Is Seidl's plan optimal for three particles with a Lorentzian repulsion?

On a continuous line, the unit cells from x = 0 to 9 have constant densities ρ = A 0.1, B 0.1, C 0.1, D 0.3, E 0.8, F 0.5, G 0.7, H 0.3, J 0.1. Pairs at distance d repel with w = 12.25/(d² + 12.25). V is the least mean repulsion of any plan, a joint distribution of the 3 positions with density ρ.

Bounds on V are rounded outwards (lower ones down, upper ones up), and percentages come from the printed numbers. Numbers after “at least” are rounded down, and those after “within” up, as is the constant κ.

With ∫xρ = 15.5 and ∫x²ρ = 89.80, the mean d² of a pair is at most (89.80 − 240.25/3) ≈ 9.72, which would need a fixed centre of mass. As w is falling and convex in d², V ≥ 1.672.

The running totals of ρ are 0.1, 0.2, 0.3, 0.6, 1.4, 1.9, 2.6, 2.9, 3. Seidl's plan puts particles where they reach t, t + 1 and t + 2, for t uniform in (0, 1), moving linearly through
t | positions | repulsion, at the unrounded positions
0 | 0, 4.5, 6.14 | 1.441
0.1 | 1, 4.63, 6.29 | 1.604
0.2 | 2, 4.75, 6.43 | 1.816
0.3 | 3, 4.88, 6.57 | 2.077
0.4 | 3.33, 5, 6.71 | 2.139
0.6 | 4, 5.4, 7 | 2.266
0.9 | 4.38, 6, 8 | 2.059
1 | 4.5, 6.14, 9 | 1.796
Integrating over t gives V ≤ 2.008698. The plan would be optimal if w were convex in d, but w is concave below d ≈ 2.02. The tangent at d = 3.5 stays under w down to 0, and using it on that stretch makes w convex and gives V ≥ 1.916841. The two differ because neighbours come within 1.40.

A plan on cell centres becomes a continuous one, with the same distances, when all particles slide together across their cells. This one gives V ≤ 2.012:
probability | cells | d | repulsion, rounded
0.1 | AFG | 5, 6, 1 | 0.329 + 0.254 + 0.925 = 1.508
0.1 | BFG | 4, 5, 1 | 0.434 + 0.329 + 0.925 = 1.688
0.1 | CFG | 3, 4, 1 | 0.576 + 0.434 + 0.925 = 1.935
0.2 | DFG | 2, 3, 1 | 0.754 + 0.576 + 0.925 = 2.255
0.1 | DGG | 3, 3, 0 | 0.576 + 0.576 + 1.000 = 2.152
0.3 | EEH | 0, 3, 3 | 1.000 + 0.576 + 0.576 = 2.152
0.1 | EEJ | 0, 4, 4 | 1.000 + 0.434 + 0.434 = 1.868

For a lower bound, take any plan and round each coordinate up or down at random, independently and without bias, to a mesh of spacing h. That adds a variance of h²/6 on average, so if w″ ≤ κ the repulsion rises by at most κh²/6 for each pair, or κh²/2 in all. Here w″ peaks at d² = 12.25, and κ = 0.0409 suffices. Whatever the plan, each cell's weight goes equally to its ends, giving node occupations m. So for any potential u on the nodes, the rounded plan costs at least the mesh bound, Σmu + min(repulsion − Σu), minimized over all their configurations. For h = 1, with an optimal u rounded:
x = 0, 1, 2, 3, 4, 5, 6, 7, 8, 9: m = 0.05, 0.1, 0.1, 0.2, 0.55, 0.65, 0.6, 0.5, 0.2, 0.05; u = 0, 0.159, 0.368, 0.654, 0.972, 1.178, 1.176, 0.958, 0.638, 0.364
Rounded down, Σmu is 2.8142 and the minimum is −0.8537, with particles at 1, 5 and 7.

Finer meshes, with upper bounds from sliding plans across cells of side h (the best of which stands for V in gap/V), give
h | nodes | mesh bound | κh²/2, rounded up | V ≥ | V ≤ | gap/V | time
1 | 10 | 1.960 | 0.021 | 1.939 | 2.012 | 3.7% | 0.02 s
1/2 | 19 | 1.9788 | 0.0052 | 1.9736 | 1.9926 | 0.96% | 0.02 s
1/4 | 37 | 1.9844 | 0.0013 | 1.9831 | 1.9877 | 0.23% | 0.03 s
1/8 | 73 | 1.98571 | 0.00032 | 1.98539 | 1.98651 | 0.056% | 0.1 s
1/16 | 145 | 1.986001 | 0.000080 | 1.985921 | 1.986210 | 0.015% | 0.4 s
1/32 | 289 | 1.986079 | 0.000020 | 1.986059 | 1.986131 | 0.0036% | 3 s

In the finest mesh plan, particles can coincide, and the centre of mass has variance 0.34, against 0.61 in Seidl's. A particle's mean distance to its nearest neighbour, by its cell, is (uncertified)
cell | A | B | C | D | E | F | G | H | J
Seidl's plan | 4.06 | 3.19 | 2.31 | 1.61 | 1.61 | 1.52 | 1.67 | 1.80 | 2.43
mesh plan | 4.36 | 3.58 | 3.40 | 2.21 | 0.70 | 1.14 | 0.95 | 2.77 | 3.06

The best of these bounds are 1.986059 ≤ V ≤ 1.986131, so Seidl's plan is too high by at least 1.1%. Changing the range in w = s/(d² + s), and taking the better of the mesh h = 1/16 and the bounds from Seidl's plan:
s | V ≥ | V ≤ | Seidl's plan | which is
1 | 0.5476 | 0.5477 | 0.5477 | optimal, as the tangent at d = 1 leaves w unchanged at all its distances
4 | 1.31126 | 1.31150 | 1.31150 | within 0.019%, but not proved optimal
30.25 | 2.4103 | 2.4106 | 2.4511 | too high by at least 1.6%
110.25 | 2.7837 | 2.7839 | 2.8097 | too high by at least 0.92%